Temple's bound for BH⁵⁺ as a diatomic

Nuclei 1,2, of charges 5, 1, are fixed on the z axis at 0 and 1. An electron in ℝ³, at distances r₁, r₂ from them, has H = −½Δ − 5/r₁ − 1/r₂ in atomic units. We enclose its ground energy E from a trial function's mean ⟨H⟩ and variance σ².

Bounds are rounded outwards (lower ones down, upper ones up), and gaps come from the printed numbers. Each basis's ⟨H⟩ and Eckart's numerator are rounded up, and ρ and Eckart's denominator down.

The point group is C∞v, and no two sites are equivalent. The distances, which the sums use unrounded, are
site | to 1 | to 2 | others' charge/distance, summed | ⟨H⟩ in its 1s orbital
1 | 0 | 1 | 1.00 | −13.5
2 | 1 | 0 | 5.00 | −4.15

The ground state has no node, so the group leaves it unchanged, and all trial functions below are invariant too. If ρ is at most the next level of that symmetry, then ⟨(H−E)(H−ρ)⟩ ≥ 0, so E ≥ ⟨H⟩ − σ²/(ρ − ⟨H⟩) once ⟨H⟩ < ρ. Birman–Schwinger with N Sturmian shells on each of the 2 sites and a bounded tail certifies these floors under the first three such levels:
N | lowest | second | third | time
2 | −14.3 | −4.87 | −4.03 | 20 ms
4 | −13.8 | −4.70 | −3.82 | 10 ms
6 | −13.6 | −4.67 | −3.77 | 20 ms
8 | −13.6 | −4.66 | −3.75 | 20 ms
12 | −13.6 | −4.65 | −3.74 | 50 ms
20 | −13.52 | −4.641 | −3.733 | 0.3 s
So take ρ = −4.65.

As a first trial function u, add up
3e^(−2.5r₁²) + 10e^(−12r₁²) + 8e^(−80r₁²).
With T = −½Δ and V = T − H, normalized u has ⟨T⟩ = 11.60, ⟨V⟩ = 24.97, ‖Tu‖² = 533, 2⟨Tu,Vu⟩ = 1381 and ⟨V²⟩ = 1162. So ⟨H⟩ is in [−13.38, −13.37] and σ² = ‖Hu‖² − ⟨H⟩² ≈ 533 − 1381 + 1162 − 179, from unrounded integrals, is at most 136, which gives E ≥ −13.38 − 136/8.72 ≥ −29.0.

Now give each site Gaussians with exponents 0.6×2.5ʲ, j = 0–31 for s, 1–10 for p, 1–6 for d and 2–4 for f, and keep their combinations of that symmetry; the interval integrals take 1.1 s. Temple uses the Ritz vector, and Lehmann's bound is Temple's maximized over the basis, which grows in j or in angular momentum, whichever gives the smaller σ². The split is the percentage of σ² within 0.025 of a site, from 0.025 to 0.25, and beyond 0.25 (uncertified).
basis | size | ⟨H⟩ | σ² ≤ | split | Temple | Lehmann | its gap/(−E)
s, j≤3 | 8 | −12.38 | 158 | 41/52/7 | −32.9 | −17.1 | 35%
s, j≤6 | 14 | −13.46 | 114 | 88/12/<1 | −26.4 | −16.6 | 23%
s, j≤10 | 22 | −13.50 | 22.8 | 99/1/<1 | −16.1 | −15.0 | 11%
s, j≤15 | 32 | −13.500 | 2.43 | 98/<1/2 | −13.78 | −13.76 | 1.9%
s, j≤20 | 42 | −13.5009 | 0.287 | 84/2/14 | −13.534 | −13.533 | 0.24%
s, j≤25 | 52 | −13.50097 | 0.0700 | 35/9/56 | −13.5089 | −13.5079 | 0.051%
sp, j≤25 | 72 | −13.50393 | 0.0297 | 82/2/16 | −13.5073 | −13.5073 | 0.025%
sp, j≤31 | 84 | −13.503930 | 0.00690 | 24/7/69 | −13.50471 | −13.50463 | 0.0052%
spd, j≤31 | 96 | −13.504043 | 0.00389 | 42/10/48 | −13.50449 | −13.50445 | 0.0030%
spdf, j≤31 | 102 | −13.504051 | 0.00344 | 47/10/43 | −13.50444 | −13.50442 | 0.0027%
In the last row Temple's bound is 0.00344/8.85 ≈ 0.00039 under ⟨H⟩, and beats the Sturmian floor −13.52.

Raising the top exponent from 5722 to 558794 divides σ² by 9.4 and lifts Temple's bound by 2.3, while the unrounded ⟨H⟩ moves by 0.0002. A missing cusp costs variance in proportion to (charge × ψ)² at the site. The best ψ has |ψ| = 6.3 at {1} and |ψ| = 0.069 at {2}, which, counting every site, predicts shares of 100% and <1%; within 0.025 of the sites, the row s, j≤10 has 100% and <1%. In the row s, j≤3, Lehmann's vector cuts Temple's error, measured from −13.504051, 5.4-fold although only 23% of it is the wanted state; 43% is the last row's second Ritz state, at −4.63.

Leaving out some of the 102 functions moves the two unrounded bounds as follows:
left out | ⟨H⟩ rises by | Lehmann falls by
j>10 | 0.00015 | 0.37
exponents up to 1.5 | 0.014 | 0.0058
p | 0.0024 | 0.00038
d | 0.00011 | 0.00019
f | 8.3×10⁻⁶ | 3.0×10⁻⁵
those on {1} | 5.2 | 3.0
those on {2} | 0.00017 | 0.00037

With ρ = −4.87 from N = 2, Temple's last gap would be 0.00040 in place of 0.00039. Lehmann's method with two levels under ρ = −3.74 gives E ≥ −13.50439. Its floor for the second level of this symmetry is no better than the Sturmian one, which, with the second Ritz value, puts that level in [−4.6410, −4.6332], which is [8.8630, 8.8712] above E. By Eckart's inequality, at most (⟨H⟩ − E)/(ρ − E) ≤ 0.00034/8.85 ≤ 3.9×10⁻⁵ of the last Ritz vector's squared norm lies outside the true state. Altogether −13.50439 ≤ E ≤ −13.504051.